Quenched free energy of a disordered monomer–dimer gas on a ladder

Dimers cover bonds of an infinite two-leg ladder without sharing sites. A step adds a rung, with weight u for a dimer on it, and x for each dimer from it to the next rung. Steps are independently of type A with u = 4 or B with u = 6, equally likely, and x = 3 throughout. Bound γ = lim ⟨ln Z⟩/N = −βf per step.

Bounds are rounded outwards (lower ones down, upper ones up), as are the least and greatest ratios below. Gaps come from the printed numbers.

The state is the number of dimers that reach forward, 0, 1 or 2. From the old state (row) to the new (column), the transfer matrices are A = [5 6 9; 1 3 0; 1 0 0] and B = [7 6 9; 1 3 0; 1 0 0].

By Jensen, averaging Z itself bounds γ from above: (1/2)A + (1/2)B = [6 6 9; 1 3 0; 1 0 0] has the characteristic polynomial λ³ − 9λ² + 3λ + 27 and top eigenvalue 8.2380, so γ ≤ 2.1088. Multiplying each type's matrix by some c > 0 only adds ⟨ln c⟩ to γ, but can improve this annealed bound (Morita). Annealing shifts the types' frequencies to 0.455 and 0.545, and c = (6, 5) counters that. It gives [65 66 99; 11 33 0; 11 0 0]/2, with eigenvalue 44.9400, and subtracting (1/2) ln 6 + (1/2) ln 5 leaves γ ≤ 2.1048. Such weights on runs of 2, 3 and 4 steps give 2.1047232, 2.1047231 and 2.1047231. From below, ln Z is convex in the entries' logarithms, so each entry may be replaced by its geometric mean: [5.916 6 9; 1 3 0; 1 0 0] has eigenvalue 8.1760, and γ ≥ 2.1012.

End the product of matrices with the column e = (4, 1, 1), which doesn't change γ. A step M after the k steps W multiplies Z by a weighted mean of the ratios of WMe's components to We's, whatever came earlier. So the mean logarithms of the least and greatest ratio bound γ.
k = 0: Ae = (35, 7, 4): 4 to 35/4; Be = (43, 7, 4): 4 to 43/4. So ln 4 ≤ γ ≤ (1/2) ln(35/4) + (1/2) ln(43/4), or 1.386 ≤ γ ≤ 2.272.
k = 1: AAe = (253, 56, 35): 253/35 to 35/4; ABe = (293, 64, 43): 293/35 to 43/4; BAe = (323, 56, 35): 323/43 to 35/4; BBe = (379, 64, 43): 379/43 to 43/4. So (1/4) ln(253/35) + (1/4) ln(293/35) + (1/4) ln(323/43) + (1/4) ln(379/43) ≤ γ ≤ (1/2) ln(35/4) + (1/2) ln(43/4), or 2.073 ≤ γ ≤ 2.272.
k = 2: AAAe = (1916, 421, 253): 253/35 to 7.574; AABe = (2236, 485, 293): 293/35 to 8.838; ABAe = (2266, 491, 323): 323/43 to 7.734; ABBe = (2666, 571, 379): 379/43 to 9.099; BAAe = (2422, 421, 253): 253/35 to 421/56; BABe = (2822, 485, 293): 293/35 to 166/19; BBAe = (2912, 491, 323): 323/43 to 7.684; BBBe = (3424, 571, 379): 379/43 to 9.035. The unrounded ratios give 2.073 ≤ γ ≤ 2.111.
k = 3: AAAAe = (14383, 3179, 1916): 7.506 to 7.574; AAABe = (16727, 3691, 2236): 8.730 to 8.838; AABAe = (17183, 3739, 2266): 7.684 to 7.734; AABBe = (20167, 4379, 2666): 469/52 to 9.099; ABAAe = (16913, 3685, 2422): 7.463 to 7.506; ABABe = (19657, 4277, 2822): 8.674 to 166/19; ABBAe = (20413, 4385, 2912): 7.656 to 7.684; ABBBe = (23957, 5137, 3424): 8.986 to 9.035; BAAAe = (18215, 3179, 1916): 7.520 to 7.574; BAABe = (21199, 3691, 2236): 8.752 to 8.838; BABAe = (21715, 3739, 2266): 7.694 to 7.734; BABBe = (25499, 4379, 2666): 9.028 to 9.099; BBAAe = (21757, 3685, 2422): 7.471 to 7.506; BBABe = (25301, 4277, 2822): 8.688 to 166/19; BBBAe = (26237, 4385, 2912): 7.662 to 7.684; BBBBe = (30805, 5137, 3424): 8.996 to 9.035. The unrounded ratios give 2.1035 ≤ γ ≤ 2.1101.

Gaps are relative to the plain annealed bound's excess over the last row's midpoint, 0.0041.
k | sequences | γ ≥ | γ ≤ | gap | time
3 | 16 | 2.1035 | 2.1101 | 161% | <0.01 s
4 | 32 | 2.1036 | 2.1050 | 34% | <0.01 s
5 | 64 | 2.10466 | 2.10493 | 6.6% | <0.01 s
6 | 128 | 2.104677 | 2.104743 | 1.6% | <0.01 s
7 | 256 | 2.104719 | 2.104733 | 0.34% | <0.01 s
8 | 512 | 2.1047208 | 2.1047246 | 0.093% | <0.01 s
10 | 2,048 | 2.10472294 | 2.10472319 | 0.0061% | 0.01 s

The periodic chain AB = [50 48 45; 10 15 9; 7 6 9] grows at 2.1016 per step, below γ. Long pure stretches, with eigenvalues 7.5229 and 9, give 2.1076, above γ.